Free energy of the Ising model with four-spin terms on the square lattice

The infinite square lattice has a site at each integer (x,y). Bonds join sites that differ by (1,0) or (0,1). Each site has a spin + or −, and δᵢⱼ is 1 for equal spins and 0 otherwise. Likewise tᵢⱼₖₗ = 1 marks four spins whose product is +. The Boltzmann weight has a factor (2/3)^δᵢⱼ for each bond and (1/2)^(tᵢⱼₖₗ) for each set of four sites that form a ring of bonds. Bound κ = lim Z^(1/N), where Z sums these weights on a rectangle of N sites with free boundaries. The free energy per site is −kT ln κ.

Bounds are rounded outwards (lower ones down, upper ones up), and the gaps between them come from the printed numbers.

Let λₙ and μₙ be the growth factors of Z per row on an open strip and on a cylinder, with rows of n sites. Building Z column by column instead uses a matrix S that is symmetric, because the weights are mirror symmetric. Rayleigh's principle for S, with half of a strip as trial vector, gives κ^(n−m) ≥ λₙ/λₘ for odd m < n, and tr Sⁿ gives κⁿ ≤ μₙ for even n (Calkin–Wilf).

Each growth factor is the top eigenvalue of a transfer matrix T. Rows equivalent under spatial symmetry or exchanging + with − form one class. Entry (i, j) sums the weights of all rows of class j that can follow one of class i.

Strip of 1, on + alone: λ₁ = 5/3.
Strip of 2, on ++, +−: 54T = [26 72; 48 39], so λ₂ = (65 + √13993)/108 ≈ 1.6971.
Cylinder of 2, joined both ways round, on ++, +−: 324T = [52 432; 192 117], so μ₂ = (169 + √336001)/648 ≈ 1.1553.
Strip of 3, on +++, ++−, +−+: 972T = [140 720 1080; 240 930 540; 480 720 315] maps (12, 11, 10) to (20400, 18510, 16830), so 18510/11 ≤ 972λ₃ ≤ 20400/12. Numerically, λ₃ ≈ 1.7348.
Cylinder of 3, on +++, ++−: 2916T = [140 3240; 480 2475], so μ₃ = (2615 + 35√9529)/5832 ≈ 1.0342.
Strip of 4, on ++++, +++−, ++−+, ++−−, +−+−, +−−+: 17496T = [776 3744 11232 1728 15552 5184; 1248 4620 12960 3744 8424 2808; 2496 8640 6930 1872 4212 5616; 1152 7488 5616 1164 7776 10368; 4608 7488 5616 3456 2619 2592; 2304 3744 11232 6912 3888 1746] maps (12, 11, 10, 11, 9, 10) to (373632, 340476, 308952, 338820, 281331, 309636), so 338820/11 ≤ 17496λ₄ ≤ 281331/9. Numerically, λ₄ ≈ 1.7712.
Cylinder of 4, on ++++, +++−, ++−−, +−+−: 104976T = [1552 44928 20736 93312; 4992 65700 22464 25272; 4608 44928 44964 23328; 18432 44928 20736 7857] maps (44, 35, 35, 29) to (5072576, 4038276, 4025484, 3337101), so 4025484/35 ≤ 104976μ₄ ≤ 4038276/35. Numerically, μ₄ ≈ 1.0976.

Each eigenvalue lies between a Rayleigh quotient and the largest ratio (Tv)ᵢ/vᵢ of a positive vector (Collatz–Wielandt), and what follows uses those enclosures unrounded, or the exact values. The table skips some odd n, takes the best m, and gives the least gap so far in ln κ over the estimated entropy, Δ ≈ 0.629 per site.
n | m | κ ≥ | κ ≤ | gap/Δ | time
2 | 1 | 1.0182 | 1.0749 | 8.6% | <0.01 s
3 | 1 | 1.0202 | – | 8.3% | <0.01 s
4 | 3 | 1.0209 | 1.0236 | 0.42% | <0.01 s
5 | 3 | 1.0211 | – | 0.39% | <0.01 s
6 | 5 | 1.02125 | 1.02142 | 0.026% | <0.01 s
8 | 7 | 1.021274 | 1.021287 | 0.0020% | <0.01 s
10 | 9 | 1.02127661 | 1.02127757 | 0.00015% | 0.01 s
12 | 11 | 1.021276817 | 1.021276896 | 1.2×10⁻⁵% | 0.03 s
14 | 13 | 1.0212768367 | 1.0212768433 | 1.0×10⁻⁶% | 0.1 s

Parity matters here: λ₃/λ₂ = 1.02219 exceeds κ and μ₃^(1/3) = 1.0113 is below κ. The trial vector may also weight the states +, − along each side of the strip: (7, 5) lifts √(λ₅/λ₃) from 1.021180 to 1.021201.

Altogether 0.0210536451 ≤ ln κ ≤ 0.0210536516. With all weights raised to the powers 1 ∓ 0.0002, μ₁₄ gives κ ≤ 1.0214010660 and κ ≤ 1.0211526400. As ln κ is convex in that power, chords to κ ≥ 1.0212768367 bound its slope, the mean log weight per site: −0.608169 ≤ ⟨ln w⟩ ≤ −0.608083. So the entropy has 0.629136 ≤ ln κ − ⟨ln w⟩ ≤ 0.629223.